Is there a gap in a four-state chain with the moves 01 ↔ 10, 02 ↔ 11 and 13 ↔ 22?

Each site of an infinite chain has the states |0⟩, |1⟩, |2⟩, |3⟩, and H = Σhᵢ, where hᵢ acts on 2 consecutive sites as 3P₁ + P₂ + P₃ + P₄, with orthogonal projectors on
P₁: 2|01⟩ − 3|10⟩
P₂: |02⟩ − |11⟩
P₃: 2|13⟩ − |22⟩
P₄: the span of |03⟩, |12⟩, |30⟩
Bound Δ, the infimum of the positive spectrum over all finite defects and domain walls between zero-energy states.

All bounds are rounded outwards (lower ones down, upper ones up). The percentage width comes from the printed bounds, as does the percentage after “at least”, which is rounded down.

The moves conserve the count N(1) + 2N(2) + 3N(3). Up to period 3, the repeating patterns on which no term acts are 0, 3, 23 and 233.

Upper bounds. H maps a finite defect in such patterns only to other shapes and positions of it, and any positive level among these is at least Δ (z is the Bloch phase per step, tried at ±1). A search of hundreds of defects for low levels gave these examples:
- …000 1 000… only hops, in steps of 1. On it 13H = 39 − 18z − 18z⁻¹. At z = 1 this is 3/13.
- …333 13 000… and …333 22 000… form a closed class, which stays in place. On it 5H = [[9,−2], [−2,1]]. Here the lowest level is (5 − 2√5)/5 ≤ 0.1056.
- …333 132 000…, …333 222 000… and …333 213 000… form a closed class, which stays in place. On it 5H = [[4,−2,0], [−2,2,−2], [0,−2,9]]. Here the lowest level is (5 − √21)/5 ≤ 0.08349.

On 3 sites, h₁+h₂ splits the strings on which it acts into connected classes. Those with the lowest nonzero levels are:
002 011 020 101 110: [[13,−13,0,0,0], [−13,37,0,−36,0], [0,0,13,0,−13], [0,−36,0,78,−36], [0,0,−13,−36,67]]/26, characteristic polynomial x(338x⁴ − 2704x³ + 6281x² − 4788x + 1035), eigenvalues 0, 0.364, 0.827, 2.21, 4.60
012 021 102 111: [[50,0,−36,0], [0,13,0,−13], [−36,0,67,−13], [0,−13,−13,26]]/26, characteristic polynomial 52x⁴ − 312x³ + 509x² − 264x + 27, eigenvalues 0.134, 0.748, 1.39, 3.73
013 022 103 112: [[224,−52,−180,0], [−52,91,0,−65], [−180,0,400,0], [0,−65,0,195]]/130, characteristic polynomial (x − 1)(65x³ − 390x² + 558x − 128), eigenvalues 0.283, 1, 1.76, 3.96
023 113 122: [[5,−5,0], [−5,13,−4], [0,−4,12]]/10, characteristic polynomial (x − 1)(5x² − 10x + 2), eigenvalues (5 − √15)/5, 1, (5 + √15)/5
130 220: [[9,−2], [−2,1]]/5, characteristic polynomial 5x² − 10x + 1, eigenvalues (5 − 2√5)/5, (5 + 2√5)/5
301 310: [[25,−18], [−18,27]]/13, characteristic polynomial 13x² − 52x + 27, eigenvalues (26 − 5√13)/13, (26 + 5√13)/13
302 311: [[3,−1], [−1,1]]/2, characteristic polynomial 2x² − 4x + 1, eigenvalues (2 − √2)/2, (2 + √2)/2

Lower bounds. Let εₘ be the least nonzero level of m consecutive terms with open ends. Terms more than 1 apart commute, so their products are ≥ 0, and ‖h‖ ≤ 3. Squaring the block and adding its translates, as Knabe did, then gives Δ ≥ (mεₘ − 3)/(m − 1), which no length below makes positive. More flexibly, a semidefinite program makes Σᵢⱼhᵢhⱼ/(m − |i − j|) − γΣhᵢ/m + Y⊗1 − 1⊗Y ≥ 0 on the block, where Y acts on the excited states of m − 1 terms, within each class of strings that they connect. Over all translates Y cancels and only distant products are missing, so H² ≥ γH and Δ ≥ γ.
m | largest matrix | εₘ ≥ | in the class of | unknowns in Y | γ | seconds
2 | 5 | 0.1055 | 130 | 6 | fails (≈ −1.1) | 0.02
3 | 12 | 0.0575 | 1302 | 71 | 0.0364 | 0.3
4 | 37 | 0.0467 | 13202 | 569 | 0.0785 | 2
5 | 109 | 0.0467 | 313202 | 4443 | 0.0814 | 28

What mattered at m = 4. Each version of that inequality is limited by a worst block state (uncertified), whose products at distance 0, 1, … add up to about the best γ, in units of its energy. With Y = 0 it has 9, 24, 34, 33% of its energy on successive terms, whereas Y forces equal shares.
version | % of its energy in the leading parts of h | products by distance | γ
Y = 0 | P₁: 51, P₂: 31, P₄: 18 | 2.014, −2.471, 0.019, 0.002 | none
no products beyond distance 1 | P₁: 59, P₂: 41 | 2.189, −2.402 | none
full | P₃: 50, P₄: 49, P₁: 1, the rest: <1 | 1.0268, −0.9654, 0.0156, 0.0015 | 0.0785

So 0.0814 ≤ Δ ≤ 0.08349, a width of 2.5% of the upper bound. The level ε₅ ≤ 0.0468, with ≈0, 1, 32, 55, 12% of its energy on successive terms, lies at least 42% below Δ: the ends put it inside the bulk gap.